Cutting a C₁₉H₁₃ radical with four hexagons into fragments: lower bounds in the extended Hubbard model

The molecule is C₁₉H₁₃, with the SMILES [CH2]c1c(C=C)cc2ccc3cccc4ccc1c2c34. Its 19 carbons, numbered in that order, have one π orbital each, and the 22 bonds are 1–2–3–4–5, 6–7–…–19, 2–17, 3–6, 7–18, 10–19 and 14–19. The Hamiltonian is H = −t Σ hᵢⱼ + U Σ nᵢ↑nᵢ↓ + V Σ (nᵢ − 1)(nⱼ − 1), where hᵢⱼ = Σσ (c†ᵢσ cⱼσ + h.c.) hops along a bond. Here t = 1, U = 4 and V = 1 on the bonds, so energies are in units of t.

We bound E₀, the lowest energy of this finite lattice model with 19 π electrons, using interacting pieces of at most six atoms.

Bounds are rounded outwards (lower ones down, upper ones up). Gaps and percentages come from the printed numbers.

From above, the best determinant found gives −12.403 and a matrix-product state of bond dimension 200 gives E₀ ≤ −14.260, with a hopping energy of −22.5. For a lower bound, put xᵢ = nᵢ − 1 and qᵢ = xᵢ²/2. Since Σxᵢ = 0, the on-site terms equal 4Σqᵢ. If H is cut into pieces, E₀ is at least the sum of their lowest eigenvalues, each taken over all electron numbers N and spins S (Anderson's bound).

Start with the bonds. Each term is shared equally among those of the 22 pieces that contain it. Like pieces share a row.

piece | how many | N, S | energy ≥
−h₁₂ + 4q₁ + (4/3)q₂ + x₁x₂ | 1 | 2, 0 | −1.3334
−h₂₃ + (4/3)(q₂ + q₃) + x₂x₃ | 7 | 2, 0 | −1.8403
−h₃₄ + (4/3)q₃ + 2q₄ + x₃x₄ | 9 | 2, 0 | −1.6943
−h₄₅ + 2q₄ + 4q₅ + x₄x₅ | 1 | 2, 0 | −1.2361
−h₈₉ + 2(q₈ + q₉) + x₈x₉ | 4 | 2, 0 | −1.5616

So E₀ ≥ −1.3334 − 7×1.8403 − 9×1.6943 − 1.2361 − 4×1.5616 = −36.9467. The pieces' ground states disagree: ⟨q₂⟩ is 0.154 in {1, 2} but 0.229 in {2, 17} (the trial state has 0.154). Moving a little of a term to the piece where it contributes the higher energy raises the sum.

The next table tunes the shares, then adds a free-electron piece that spans the whole graph (its minimum is −Σ|one-electron levels|), and then lets overlapping pieces trade terms Sᵢ·Sⱼ, xᵢxⱼ and longer hops that cancel in the sum. A piece that lies inside a larger one is dropped. A linking piece is a bond that those rings miss, with its neighbours if that makes at most six.

pieces | how many | atoms in each | equal | tuned | free piece | trades | gap/hopping energy | seconds
bonds | 22 | 2 | −36.95 | −36.73 | −23.59 | −23.59 | 41% | 4.9
stars (an atom and its neighbours) | 17 | 3–4 | −20.30 | −17.21 | −17.21 | −17.14 | 13% | 5.8
connected triples | 33 | 3 | −23.45 | −20.75 | −19.33 | −19.23 | 22% | 14
hexagons with linking pieces | 6 | 4–6 | −18.97 | −18.00 | −17.48 | −17.33 | 14% | 14
connected sets of four | 58 | 4 | −23.40 | −17.00 | −17.00 | −16.50 | 10% | 94
bonds with all their neighbours | 20 | 4–6 | −20.17 | −16.57 | −16.57 | −15.80 | 6.8% | 89

For the bonds with all their neighbours, the three steps remove 61%, 0% and 13% of the equal shares' gap. The stars end above the hexagons with linking pieces, although the latter have up to six atoms.

Here is a whole certificate on the hexagons with linking pieces, with the shares from the column “free piece” rounded. A piece's slack is its mean in the trial state less its bound.

piece | copies | N, S | energy ≥ | slack
−h₁₂ − 0.6h₂₃ − 0.7h₂,₁₇ + 4q₁ + 4.1q₂ − 0.1q₃ + 0.6q₁₇ + x₁x₂ + 0.5x₂x₃ + 0.9x₂x₁₇ | 1 | 3, 1/2 or 5, 1/2 | −1.671 | 0.226
−0.3h₂₃ − (h₃₄ + h₄₅) − 0.4h₃₆ + 3.8q₃ + 4(q₄ + q₅) + 0.4q₆ + 0.5x₂x₃ + x₃x₄ + x₄x₅ + 0.8x₃x₆ | 1 | 4, 0 or 6, 0 | −1.938 | 0.163
−0.5h₃₆ − 0.6h₆₇ − 0.3h₇,₁₈ − 0.1h₁₇,₁₈ − 0.1q₂ + 0.3q₃ + 3.6q₆ + 2.2q₇ + 0.5q₁₇ + 1.2q₁₈ + 0.1x₂x₁₇ + 0.2(x₃x₆ + x₁₇x₁₈) + x₆x₇ + 0.6x₇x₁₈ | 1 | 5, 1/2 or 7, 1/2 | −1.067 | 0.428
−0.7(h₇₈ + h₉,₁₀) − 0.2(h₇,₁₈ + h₁₈,₁₉) − h₈₉ − 0.4h₁₀,₁₉ + 1.8(q₇ + q₁₉) + 4(q₈ + q₉) + 2.2q₁₀ + 0.9q₁₈ + x₇x₈ + x₈x₉ + x₉x₁₀ + 0.4x₇x₁₈ + 0.6x₁₀x₁₉ + 0.5x₁₈x₁₉ | 1 | 6, 0 | −2.255 | 0.651
−0.7(h₁₀,₁₁ + h₁₃,₁₄) − 0.1(h₁₀,₁₉ + h₁₄,₁₉) − (h₁₁,₁₂ + h₁₂,₁₃) + 1.8(q₁₀ + q₁₄) + 4(q₁₁ + q₁₂ + q₁₃) + 0.1q₁₉ + x₁₀x₁₁ + x₁₁x₁₂ + x₁₂x₁₃ + x₁₃x₁₄ + 0.4(x₁₀x₁₉ + x₁₄x₁₉) | 1 | 6, 0 | −2.613 | 0.330
−0.7h₁₄,₁₅ − 0.4(h₁₄,₁₉ + h₁₇,₁₈) − h₁₅,₁₆ − 0.8h₁₆,₁₇ − 0.3h₁₈,₁₉ + 2.2q₁₄ + 4(q₁₅ + q₁₆) + 2.9q₁₇ + 1.9q₁₈ + 2.1q₁₉ + x₁₄x₁₅ + x₁₅x₁₆ + x₁₆x₁₇ + 0.6x₁₄x₁₉ + 0.8x₁₇x₁₈ + 0.5x₁₈x₁₉ | 1 | 6, 0 | −2.432 | 0.746
−0.1(h₂₃ + h₃₆) − 0.3(h₂,₁₇ + h₇₈ + h₉,₁₀ + h₁₀,₁₁ + h₁₃,₁₄ + h₁₄,₁₅) − 0.4h₆₇ − 0.5(h₇,₁₈ + h₁₀,₁₉ + h₁₄,₁₉ + h₁₇,₁₈ + h₁₈,₁₉) − 0.2h₁₆,₁₇ | 1 | free | −5.674 | 0.845

So E₀ ≥ −1.671 − 1.938 − 1.067 − 2.255 − 2.613 − 2.432 − 5.674 = −17.650. The slacks add up to 3.389, which is this certificate's gap up to rounding, and 25% of that lies in the free piece. The best entry in the table of all the cuts gives −15.80 ≤ E₀ ≤ −14.260.